First hole band in a continuum model of twisted bilayer WS₂ at 3°

Take a moiré period of 6.1 nm and a mass of 0.4 mₑ, rounded so that a wave p = (h, j), in reciprocal vectors 60° apart, costs 135|p|² = 135(h² + hj + j²) meV. Summing over g = (1, 0), (−1, 1), (0, −1), and with illustrative couplings, one valley's holes see −16 Σ cos(g·r + 128°) in layer 1 and −16 Σ cos(g·r − 128°) in layer 2. Tunnelling out of layer 2 multiplies by −6 Σ exp(iq·r), over q = (−1/3, −1/3), (2/3, −1/3), (−1/3, 2/3). Bloch vector k has p = k + G + K in layer 1 and k + G − K in layer 2, with K = (1/3, 1/3). G is any reciprocal vector. With bands E₁(k) ≤ E₂(k) ≤ …, bound the first one's width W and the gap Δ = min E₂ − max E₁, and test whether the band is topological.

Bounds not marked as approximate are rounded outwards (lower ones down, upper ones up), scaled squared distances up and margins down. Percentages and bounds on W and Δ come from the printed numbers.

The potential is at least −47.6 and the tunnelling at most 18 in norm, so H ≥ 135|p|² − 65.6. Using that on the waves beyond a cutoff, in the Schur complement, gives a lower matrix to set against Ritz's. At Γ and ±K, combine each wave with its turns by 120°, which takes (1, 0) to (−1, 1), and by 240°, weighted by 1, ωᵐ and ω²ᵐ, with ω = exp(2πi/3). H conserves this rotation index m, and the waves with |p|² ≤ 1/3 give these small matrices:

k | m | layer: diagonal entry | size of coupling | lowest level ≤ | with more waves
Γ | 0 | 1: 45 − 16 cos 128° ≈ 54.85; 2: 45 − 16 cos 128° ≈ 54.85 | 12 | 42.9 | [42.2, 42.3]
Γ | 1 | 1: 45 − 16 cos 248° ≈ 50.99; 2: 45 − 16 cos 248° ≈ 50.99 | 6 | 45.0 | [43.4, 43.5]
Γ | 2 | 1: 45 − 16 cos 8° ≈ 29.16; 2: 45 − 16 cos 8° ≈ 29.16 | 6 | 23.2 | [22.0, 22.1]
K | 0 | 1: 45 − 16 cos 128° ≈ 54.85; 2: 0 | 6√3 | −1.9 | [−4.7, −4.6]
K | 1 | 1: 45 − 16 cos 8° ≈ 29.16 | – | 29.2 | [26.4, 26.5]
K | 2 | 1: 45 − 16 cos 248° ≈ 50.99 | – | 51.0 | [49.2, 49.3]

Inversion with the layers swapped gives −K the levels of K, with the same m. In the whole zone |k| ≤ 1/√3, and one lower matrix serves for all levels below 33 if the omitted waves lie higher:

waves | omitted waves at least | upper − lower for E₁ and E₂ at the corners
24 | 135(√(13/3) − 1/√3)² − 65.6 ≈ 240 | up to about 0.24
42 | 135(√(19/3) − 1/√3)² − 65.6 ≈ 442 | up to about 0.0024

The symmetry k → −k, the rotations and a mirror with complex conjugation leave 1/12 of the zone, a triangle with corners Γ = (0, 0), M = (1/2, 0) and K = (1/3, 1/3). Cut it into cells, and let μ ≤ E₁ be the lower matrix's least eigenvalue. For any point c, μ − 135|k − c|² is concave in k, so its least value at the corners bounds the whole cell. With rounded entries, four triangles give E₁ ≥ −4.8:

corners | μ there | c | 135 × squared distance to c | least difference
Γ, M, (1/6, 1/6) | 22.0, 2.3, 5.2 | (0.38, 0.04) | 21.8, 1.6, 4.7 | 0.2
(1/6, 1/6), (1/3, 1/12), K | 5.2, 2.3, −4.7 | (0.33, 0.31) | 9.6, 6.9, 0.1 | −4.8
(1/3, 1/12), (5/12, 1/6), K | 2.3, −2.3, −4.7 | (0.33, 0.31) | 6.9, 2.2, 0.1 | −4.8
(1/3, 1/12), M, (5/12, 1/6) | 2.3, 2.3, −2.3 | (5/12, 1/6) | 2.9, 2.9, 0 | −2.3

From above, freeze each cell's lowest state at its centre. Its energy is convex in k, so the corners prove E₁ ≤ 27.6:

corners | frozen state's energy there
Γ, (1/4, 0), (1/12, 1/12) | 27.6, 12.3, 16.9
(1/12, 1/12), (1/4, 0), (1/6, 1/6) | 16.8, 11.5, 6.1
(1/6, 1/6), M, K | 5.8, 5.4, −4.0
(1/4, 0), M, (1/6, 1/6) | 11.0, 3.8, 7.0

E₂ is bounded from below like E₁, after adding to the lower matrix a large multiple of the projector on the centre's lowest state, which has rank one. Conversely, E₁ ≤ −4.6979 at K, E₁ ≥ 22.0156 at Γ and E₂ ≤ 10.4673 at M, so Δ ≤ −11.5483 and W ≥ 26.7135. The slack is the distance to that, as a share of it. Now bisect the worst cell repeatedly, each half keeping its parent's bound if that is better. Here the corner values and distances aren't rounded.

triangles, at most | min E₁ ≥ | max E₁ ≤ | min E₂ ≥ | W ≤ | slack | time
4 | −4.8 | 27.6 | 8.1 | 32.4 | 21% | 0.1 s
16 | −4.6988 | 22.0178 | 10.4158 | 26.7166 | 0.012% | 0.5 s

So 26.7135 ≤ W ≤ 26.7166 and −11.6020 ≤ Δ ≤ −11.5483 meV. The bands overlap in energy, so these bounds don't show that band 1 is separate, or decide its Chern number.

As the bias (half of which is added to layer 1, and half taken from the last layer) varies from its 0 meV, these are the lowest state's m and the least margin by which it lies below the next:

bias | Γ | K | −K
0 | 2, by 9.3 | 0, by 31 | 0, by 31
5 | 2, by 10 | 0, by 35 | 0, by 26
15 | 2, by 17 | 0, by 45 | 0, by 16
40 | 2, by 22 | 0, by 70 | 1, by 5.9
80 | 2, by 22 | 0, by 109 | 1, by 23

So bands 1 and 2 touch at −K between 15 and 40.